Delsarte–Yudin bounds for 20 pure states on ℂP³ with the flat-topped repulsion exp(−(r/0.8)³)

N = 20 pure states of a system with 4 levels act as classical particles. Unit vectors x and y have the distance r = √(1 − |⟨x,y⟩|²). The energy E sums exp(−(r/0.8)³) over all 190 pairs, and E₀ is its minimum. Particles may coincide.

Bounds are rounded outwards (lower ones down, upper ones up). Gaps and the slack on the trial come from the printed bounds.

Write exp(−(r/0.8)³) as f(t), with t = |⟨x,y⟩|². The zonal polynomials of ℂP³ are P₁ = (4t − 1)/3, P₂ = (15t² − 10t + 1)/6, P₃ = (56t³ − 63t² + 18t − 1)/10, P₄ = (210t⁴ − 336t³ + 168t² − 28t + 1)/15, P₅ = (792t⁵ − 1650t⁴ + 1200t³ − 360t² + 40t − 1)/21, … By the addition theorem, each structure factor S_k = 1 + (1/10) Σ_pairs P_k(t) is a sum of squares. For h = Σ c_k P_k,
E = 200 c₀ − 10 h(1) + Σ_pairs (f − h) + 10 Σ_(k≥1) c_k S_k,
so E₀ ≥ 200 c₀ − 10 h(1) if h ≤ f and c₁, c₂, … ≥ 0. Numerically f = 0.305 + 0.608 P₁ + 0.225 P₂ − 0.0548 P₃ − 0.0560 P₄ − 0.0168 P₅ − 0.00396 P₆ + … The negative P₃ term rules out h = f.

Linear programs find h, and interval arithmetic proves h ≤ f. The dual optimum (uncertified) gives a particle w partners at each contact point t, and its first negative S_k shows the least degree worth trying next.
degree | t (w) with w ≥ 0.01 | f(t) | lower bound | next S_k ≤ −0.002 (k ≤ 14) | seconds
1 | 0.211 (19) | 0.254 | 48.277 | S₂ = −0.39 | 0.04
2 | 0.2 (18.8), 1 (0.25) | 0.247, 1 | 48.850 | – | 0.05

The best of 300 descents has, numerically, the same distances around every particle. Its pairs lie at t = 0 (×30), 1/4 (×160), where f = 0.1418, 0.2812. Its S_k start 0, 0, 1.4, 1.3, 0.54, 1.3. Its verified energy gives 48.850 ≤ E₀ ≤ 49.252. Random positions average 57.892, so the correlation energy (the amount that the upper bound saves) is 8.640. Relative to the correlation energy, the gap is 11% at degree 1 and 4.7% at 2.

A short certificate is exactly
h = 0.29425 + 0.5591 P₁ + 0.1466 P₂,
with h ≤ f proved on 18 subintervals. It has h(1) = 0.99995 against f(1) = 1, so E₀ ≥ 48.850. Its slack on the trial is 0.402. From unrounded values, the S_k supply under 0.1% of that. The table shares out the rest, assigning the trial's pairs to the nearest local minimum of f − h.
t | P₁, P₂ | f | h | pairs | share of slack
0.2 | −0.067, −0.067 | 0.24720 | 0.24720 | 190 | over 99.9%
1 | 1, 1 | 1.00000 | 0.99995 | 0 | 0%

The same h gives E₀ ≥ 0.147125N² − 0.499975N for every N.
N | lower | trial's sites × occupancy | upper
18 | 38.668 | 18×1 | 38.872
19 | 43.612 | 19×1 | 43.912
20 | 48.850 | 20×1 | 49.252
21 | 54.382 | 1×2 + 19×1 | 54.926
22 | 60.209 | 3×2 + 16×1 | 60.818